A Delsarte–Yudin test of the matrices of AGL(1, 11) as a ground state of 1/(r² + 1) on S⁹⁹

N = 110 classical particles lie on the unit sphere in ℝ¹⁰⁰, and r is the chord between two. The energy E sums 1/(r² + 1) over all 5995 pairs, and E₀ is its minimum. The candidate is the maps z ↦ az + b of GF(11), a ≠ 0, as orthogonal 10×10 matrices on the vectors of zero sum, scaled to unit Frobenius norm.

Bounds are rounded outwards (lower ones down, upper ones up). Unlike other decimals, differences from a bound (also as percentages) use its printed value.

If g⁻¹g′ fixes j points, the inner product of g and g′ is (j − 1)/10. Besides the identity, the group has 10 elements with j = 0, 99 elements with j = 1.

With t = x·y = 1 − r²/2, a pair has f(t) = 1/(3 − 2t). The zonal polynomials of S⁹⁹ are P₁ = t, P₂ = (100t² − 1)/99, P₃ = (34t³ − t)/33, … Decimals are calculated from unrounded values, and then rounded.
t | partners n | f | P₂ | P₃
−1/10 | 10 | 5/16 | 0 | 1/500
0 | 99 | 1/3 | −1/99 | 0
So E/N = ½ Σ n f = 289/16. The candidate's structure factors S_k = 1 + Σ n P_k are S₁ = 0, S₂ = 0, S₃ = 51/50, so it's a 2-design. Any configuration's S_k are sums of squares, and for h = Σ c_k P_k,
2E/N = 110c₀ − h(1) + Σ n (f − h) + Σ_(k≥1) c_k S_k.
A bound needs h ≤ f and c₁, c₂, … ≥ 0.

Interpolating f at its own −1/10, −1/10, 0, 0 gives Newton coefficients 5/16, 25/128, 25/192, 25/288, and h = 3857/11520 + (2201/9792) P₁ + (187/1280) P₂ + (275/3264) P₃. It proves E₀/N ≥ 18.01953, and misses the candidate by (c₃S₃)/2 ≈ 0.0430.

In an ideal 2-design, the 109 partners would have Σt = −1, Σt² = 1/10. Radau quadrature puts them at −1 and the root of 120t + 1, that is at −1, −0.0083, with weights 0.09, 108.91. Let h touch f nearby. The divided differences of f at −1, −1/100, −1/100 are
order 0: 1/5, 50/151, 50/151
order 1: 20/151, 5000/22801
order 2: 2000/22801
Newton's products expand as
t + 1 = 1 + P₁
(t + 1)(t + 1/100) = 1/50 + (101/100) P₁ + (99/100) P₂
So h = 38101/114005 + (5040/22801) P₁ + (1980/22801) P₂. The slack f − h = (2000/22801)(t + 1)(t + 1/100)²/(3/2 − t) is nonnegative on [−1, 1). Hence E₀/N ≥ (110c₀ − h(1))/2 = (110 × 38101/114005 − 73201/114005)/2, and
18.06021 ≤ E₀/N ≤ 18.06250.

These bounds differ by 0.00229, which is 1.2% of the 0.186 saved over random positions. Of the slack, 87.3% comes from t = −1/10 and 12.7% from t = 0.

Lower degrees give 18.0562 (degree 1, contacts at −0.009).